Exact dimer ground states of a spin-½ chain with two dimers per cell

Each cell n ∈ ℤ has spins aₙ, bₙ, cₙ and dₙ of length ½ (ħ = 1), in that order. With Tₙ = aₙ + bₙ and Uₙ = cₙ + dₙ,

H = D + λV, D = Σₙ [0.5 Tₙ² + 0.5 Uₙ²], V = Σₙ [cₙ·Tₙ₊₁ − aₙ·Uₙ].

Singlets on these dimers have energy 0. Bracket the range −λ₋ ≤ λ ≤ λ₊ in which no state is lower.

Bounds are rounded outwards (lower ones down, upper ones up), but values after ≈ are rounded to the nearest. Percentages come from the printed bounds.

If C is a spin, or a sum of spins, outside a dimer of total spin T, and has length at most ℓ, then −r T²/2 ≤ C·T ≤ ℓ T²/2, with r = 1 for ℓ = ½ and ℓ + 1 otherwise, the triplet being the worst case. H ≥ 0 as long as each dimer's term in D pays for its terms in λV.

For λ > 0, the terms of V, grouped by dimer, obey cₙ₋₁·Tₙ ≥ −Tₙ²/2 and −aₙ·Uₙ ≥ −(1/2) Uₙ²/2, so λ₊ ≥ 1.

Any state with ⟨λV⟩ < 0 wins once |λ| > ⟨D⟩/|⟨V⟩|. Trial states that gained little or nothing are left out. As a product state that repeats every two cells, couple a₂ + b₂ (spin 1) with c₁ to total spin ½, pointing down, so that, for example, ⟨c₁·a₂⟩ = −1/2, ⟨aᶻ₂⟩ = −1/3 and ⟨cᶻ₁⟩ = 1/6; likewise d₂ + b₃ with c₂, pointing down; point a₁, d₁ up. Per cell this has ⟨D⟩ = 4/3 and ⟨V⟩ = −65/72, so λ₊ ≤ 96/65 ≈ 1.4769. The best state of a finite run, with singlets elsewhere, gives λ₊ ≤ 1.3951 on a₁…b₂ (total spin 1), 1.3617 on c₁…b₃ (1), 1.3440 on a₁…b₃ (0) and 1.3298 on c₁…b₄ (0). Matrix-product states of bond dimension χ give λ₊ ≤ 1.3621/1.0406 ≤ 1.309 (χ = 8) and 1.27576/0.97723 ≤ 1.3055 (χ = 16). Sharing each term among its copies in a cluster, equally or optimally, gives these lower bounds on λ₊:

best cluster tried of each length | equal shares | optimized | short of 1.3055 by | time
a₁…b₂ | 0.911 | 1.289 | 1.3% | 0.02 s
a₁…c₂ | 0.911 | 1.289 | 1.3% | 0.02 s
a₁…d₂ | 0.753 | 1.291 | 1.1% | 0.04 s
a₁…a₃ | 0.753 | 1.291 | 1.1% | 0.07 s
a₁…b₃ | 1.050 | 1.2968 | 0.67% | 0.2 s
a₁…c₃ | 1.050 | 1.2968 | 0.67% | 0.5 s
a₁…d₃ | 0.956 | 1.2981 | 0.57% | 3 s

So 1.2981 ≤ λ₊ ≤ 1.3055. The lower bound comes from the row a₁…d₃, and the upper from the state with χ = 16, by separate certificates that are not printed.

For λ < 0, the terms of −V, grouped by dimer, obey −cₙ₋₁·Tₙ ≥ −(1/2) Tₙ²/2 and aₙ·Uₙ ≥ −Uₙ²/2, so λ₋ ≥ 1.

As a product state that repeats every two cells, couple b₁ + d₁ (spin 1) with a₁ to total spin ½, pointing up, so that, for example, ⟨a₁·b₁⟩ = −1/2, ⟨bᶻ₁⟩ = 1/3 and ⟨aᶻ₁⟩ = −1/6; likewise c₂ + d₂ with a₂, pointing up; point c₁, b₂ down. Per cell this has ⟨D⟩ = 4/3 and ⟨V⟩ = 65/72, so λ₋ ≤ 96/65 ≈ 1.4769. Finite runs give λ₋ ≤ 1.3951 on c₁…d₂ (total spin 1), 1.3617 on a₁…d₂ (1), 1.3440 on c₁…d₃ (0) and 1.3298 on a₁…d₃ (0). Matrix-product states give λ₋ ≤ 1.3621/1.0406 ≤ 1.309 (χ = 8) and 1.27579/0.97725 ≤ 1.3055 (χ = 16). Clusters give these lower bounds on λ₋:

best cluster tried of each length | equal shares | optimized | short of 1.3055 by | time
c₁…d₂ | 0.911 | 1.289 | 1.3% | 0.02 s
b₁…d₂ | 0.911 | 1.289 | 1.3% | 0.02 s
c₁…b₃ | 0.753 | 1.291 | 1.1% | 0.03 s
b₁…b₃ | 0.753 | 1.291 | 1.1% | 0.07 s
c₁…d₃ | 1.050 | 1.2968 | 0.67% | 0.2 s
b₁…d₃ | 1.050 | 1.2968 | 0.67% | 0.4 s
c₁…b₄ | 0.956 | 1.2981 | 0.57% | 3 s

So 1.2981 ≤ λ₋ ≤ 1.3055. The lower bound comes from the row c₁…b₄, and the upper from the state with χ = 16, by separate certificates that are not printed.